Inner projections for two particles in a two-dimensional trap, with dipolar repulsion

Two particles in ℝ² have H = ½(p₁² + p₂² + r₁² + r₂²) + V in oscillator units, with V = 5/r³ at distance r. E is the lowest level with relative angular momentum 1 (as for polarized fermions) and an unexcited centre of mass.

Bounds are rounded outwards (lower ones down, upper ones up). Gaps come from the printed numbers.

Write the state as f(r) times the free r exp(−r²/4). On f, H = 3 + K + V, and means ⟨…⟩ have the weight r³ exp(−r²/2). Here Krᵏ = k rᵏ − k(k + 2) rᵏ⁻², so Kr = −3/r + r and Kr² = −8 + 2r². Its levels are 0, 2, 4, … ⟨Krᵏ⟩ = 0 and ⟨r⟩ = μ = (3/2)√(π/2) ≈ 1.879971 give ⟨r⁻¹⟩ = (1/3)μ, ⟨r²⟩ = 4, ⟨r³⟩ = 5μ, ⟨r⁴⟩ = 24, ⟨r⁵⟩ = 35μ, ⟨r⁶⟩ = 192 and ⟨r⁷⟩ = 315μ.

Schwarz's inequality gives V ≥ |g⟩⟨g|/⟨g²/V⟩ for any g. Choosing g = (K − ε)f makes this weaker repulsion solvable: it lifts as many of K's levels above ε as the quadratic form G = ⟨fg⟩ + ⟨g²/V⟩ has negative directions. Try f = 1, with Kf = 0 and 1/V = r³/5:
⟨r³f²⟩ = ⟨r³⟩ = 5μ.
So G ≈ 1.8800ε² − ε, negative from 0 to 0.532. Hence E − 3 ≥ 0.531.

At ε = 0.966, one level must be lifted:
f = 1 − 2.2r + 0.018r²
g = 6.6/r − 1.11 − 0.0748r + 0.018612r²
⟨fg⟩ ≈ ⟨6.6/r − 15.63 + 2.486r + 0.163192r² − 0.0422928r³ + 0.000335016r⁴⟩ ≈ −6.5571928
⟨g²/V⟩ ≈ ⟨8.712r − 2.9304r² + 0.048948r³ + 0.08234688r⁴ − 0.00714472r⁵ − 0.000556871r⁶ + 0.00006928131r⁷⟩ ≈ 6.5571316.
G ≈ −0.0000612 < 0, so E − 3 ≥ 0.966. Bazley's projection on 1, 2, 4, 8 and 16 of K's eigenfunctions gives 0.531, 0.804, 0.936, 0.9653 and 0.96848.

Building f from the first n of 1, r, r², …, with Rayleigh–Ritz in the same, encloses E − 3. Gaps are relative to V's shift of this level, about 0.969.
n | lower | upper | gap | time
2 | 0.965 | 0.985 | 2.1% | 9 ms
3 | 0.966 | 0.978 | 1.2% | 10 ms
4 | 0.9665 | 0.9717 | 0.54% | 10 ms
6 | 0.96808 | 0.96878 | 0.072% | 30 ms
8 | 0.968556 | 0.968635 | 0.0082% | 30 ms
12 | 0.9686125 | 0.9686208 | 0.00086% | 0.098 s
16 | 0.96861438 | 0.96861536 | 0.00010% | 0.12 s
24 | 0.968615182 | 0.968615203 | 2.2×10⁻⁶% | 0.25 s
So 3.968615182 ≤ E ≤ 3.968615203.